Bounds from closed walks for the mass-imbalanced Hubbard model on the square-octagon lattice at n = 1

Spin-½ electrons move on an infinite two-dimensional lattice with sites A, B, C and D in each cell. Each cell's bonds, with the far end's cell offset in brackets, are of two types:
  α (in squares): A–B, A–D, B–C, C–D
  β (between squares): A–C(1,0), B–D(0,1)
Each site has three bonds.

  H = Σ_bonds [−t↑ T↑_ij − t↓ T↓_ij] + Σ_sites U d_i,

with T↑_ij = c†_i↑ c_j↑ + h.c., T↓_ij = c†_i↓ c_j↓ + h.c., n_i = n_i↑ + n_i↓ and d_i = n_i↑ n_i↓. Here t↑ = 1, t↓ = 0.2 and U = 3. There is n = 1 electron per site, with any magnetization, and e is the ground-state energy per site. What do closed walks prove about e and ⟨d⟩?

Bounds are rounded outwards (lower ones down, upper ones up). Gaps come from the printed bounds, as does the percentage after “at least”, which is rounded down.

The Langer–Mattis bound. The lattice is bipartite, so averaging over particle–hole conjugation makes every ⟨n_iσ⟩ = ½. Then b_iσ = (2n_i,−σ − 1)c_iσ has {b, b†} = 1 and ⟨{c, b†}⟩ = 0, so c and b obey Pauli's principle as two orbitals would. Since d = (c†b + b†c)/4 + n_σ/2, H is quadratic in them apart from U/4 per site, and a level ε of the spin-up hopping matrix gives the block [[ε, 0.625], [0.625, 0]] for spin up and 0.2 times that for spin down, with U shared in the ratio of the hoppings. Filling the negative levels gives
  e ≥ 0.75 − avg √(0.36ε² + 0.5625),
where avg is the mean over that matrix's spectrum. Freezing the down spins on either sublattice, with equal probability, puts the up spins in a staggered potential ±1.5, so
  e ≤ 0.75 − avg √(0.25ε² + 0.5625).

At wave vector k the levels solve ε⁴ − 6ε² + (4 cos k₁ + 4 cos k₂)ε + 1 − 2 cos(k₁ + k₂) − 2 cos(k₁ − k₂) = 0. Let w count the walks of j steps to each site. Then Σw², averaged over the start, is M_2j = avg ε^2j.
  From A (and likewise B, C and D), by j:
    1: 1 on B, D, C(1,0). Σw² = 3.
    2: 3 on A; 2 on C; 1 on B(0,−1), D(0,1), B(1,0), D(1,0). Σw² = 17.
    3: 6 on B, D; 5 on C(1,0); 2 on A(−1,0), A(1,0); 1 on A(0,−1), C(0,−1), A(0,1), C(0,1), B(1,−1), D(1,1). Σw² = 111.
    4: 17 on A; 14 on C; 8 on B(0,−1), D(0,1), B(1,0), D(1,0); 2 on B(−1,0), D(−1,0), D(0,−1), B(0,1), C(1,−1), C(1,1), C(2,0); 1 on A(−1,−1), A(−1,1), A(1,−1), A(1,1). Σw² = 773.
    5: 39 on B, D; 33 on C(1,0); 18 on A(−1,0), A(1,0); 12 on A(0,−1), A(0,1); 11 on 4 sites; 4 on C(−1,0); 3 on 4 sites; 2 on 4 sites; 1 on 4 sites. Σw² = 5623.
    6: 111 on A; 96 on C; 62 on 4 sites; 26 on C(1,−1), C(1,1); 25 on 4 sites; 22 on C(2,0); 15 on 4 sites; 4 on 4 sites; 3 on 4 sites; 2 on 4 sites; 1 on 4 sites. Σw² = 42269.
So M_2 = 3, M_4 = 17, M_6 = 111, M_8 = 773, M_10 = 5623 and M_12 = 42269.

In x = ε², the square root has negative even derivatives and positive odd ones. So Gauss's quadrature overestimates its mean, and Radau's, with an extra node at x = 0, underestimates it.
  One Gauss node, at M_2: e ≥ 0.75 − √(0.36 × 3 + 0.5625) ≥ −0.5317.
  One Radau node, at M_4/M_2 = 17/3 with weight M_2²/M_4 = 9/17: 0.75 − (8/17) × 0.75 − (9/17)√(0.25 × 17/3 + 0.5625) gives e ≤ −0.3477.
More nodes are zeros of the orthogonal polynomials P_(j+1) = εP_j − a_j P_(j−1), with a_j = 3, 8/3, 11/6, 51/22, 562/187, 7337/4777. Each sum is of weight × square root, and its bound is certified from unrounded values.
  Gauss, to M_6: 2x² − 15x + 11 = 0 at 0.82383 and 6.67617; 0.62815 × 0.92687 + 0.37185 × 1.72219 ≈ 1.22261, so e ≥ −0.4727.
  Radau, to M_8: 11x² − 108x + 205 = 0 at 2.57183 and 7.24636; 0.33171 × 0.75000 + 0.39420 × 1.09793 + 0.27409 × 1.54081 ≈ 1.10391, so e ≤ −0.3539.
  Gauss, to M_10: 17x³ − 218x² + 700x − 281 = 0 at 0.46683, 4.51583 and 7.84088; 0.51370 × 0.85473 + 0.31663 × 1.47926 + 0.16967 × 1.83990 ≈ 1.21963, so e ≥ −0.4697.
  Radau, to M_12: 281x³ − 4035x² + 15808x − 12688 = 0 at 1.07602, 5.17568 and 8.10773; 0.21028 × 0.75000 + 0.35691 × 0.91187 + 0.30462 × 1.36251 + 0.12819 × 1.60917 ≈ 1.10449, so e ≤ −0.3544.
Walks of 16, 24 or 32 steps give −0.4694 ≤ e ≤ −0.3545, in <0.1 s. By Radau's rule the lower formula is at most −0.4693.

Anderson's bound instead spreads one cell of H − μN over equivalent terms of an operator h on the sites A00 B00 C00 D00 D01 C10, numbered from 1, and takes its lowest level over all particle numbers. Sites are named by position, so B10 is site B of cell (1,0). The best weights, at μ = 1.43, round to
  h = −0.36 T↓_12 − 0.4(T↓_14 + T↓_23)/2 − 0.04 T↓_34 − 0.4(T↓_16 + T↓_25)/2 − 1.81 T↑_12 − 1.93(T↑_14 + T↑_23)/2 − 0.26 T↑_34 − 2(T↑_16 + T↑_25)/2 + 10.25(d_1 + d_2)/2 + 1.06(d_3 + d_4)/2 + 0.69(d_5 + d_6)/2 − 5.03(n_1 + n_2)/2 − 0.44(n_3 + n_4)/2 − 0.25(n_5 + n_6)/2.
With 0, 1, 2, … electrons the lowest levels are about 0.00, −4.76, −6.56, −7.16, −7.48, −7.625, −7.666, −7.53, −7.29, −6.88, −6.19, −4.29, 0.56. The proved minimum gives e ≥ [−7.6657 + 1.43 × 4]/4 ≥ −0.4865.
Below, U varies, and the best bounds' gap is relative to |upper bound|. The upper bound is the better of the frozen state and a staggered Fermi sea.
U | Langer–Mattis | cluster | upper bound | gap
0.75 | −0.7312 | −0.8503 | −0.6943 | 5.3%
1.5 | −0.6205 | −0.7033 | −0.5267 | 18%
3 | −0.4694 | −0.4865 | −0.3545 | 32%
6 | −0.3043 | −0.2729 | −0.2204 | 24%
12 | −0.1710 | −0.1393 | −0.1204 | 16%
The cluster is better at U = 6 and 12. At large U the two formulas tend to −2.16/|U| and −1.5/|U|.

At U = 3, a Hartree–Fock state in a doubled cell (local spins up to 0.42, hardly any net spin, densities that differ by up to 0.24 on equivalent sites) improves the upper bound to −0.3808, so at least 22% of the gap between the two 32-step bounds lies on the upper side. Thus −0.4694 ≤ e ≤ −0.3808. The lower bound comes from walks of 32 steps, by a separate certificate that is not shown. Since e is concave in U with slope ⟨d⟩, the chord to U = 6 gives ⟨d⟩ ≥ (−0.2729 + 0.3808)/3 ≥ 0.035, and that to U = 0.75 gives ⟨d⟩ ≤ (−0.3808 + 0.7312)/2.25 ≤ 0.156. Uncertified, the lower formula's slope is 0.079, and the best trial state has 0.078.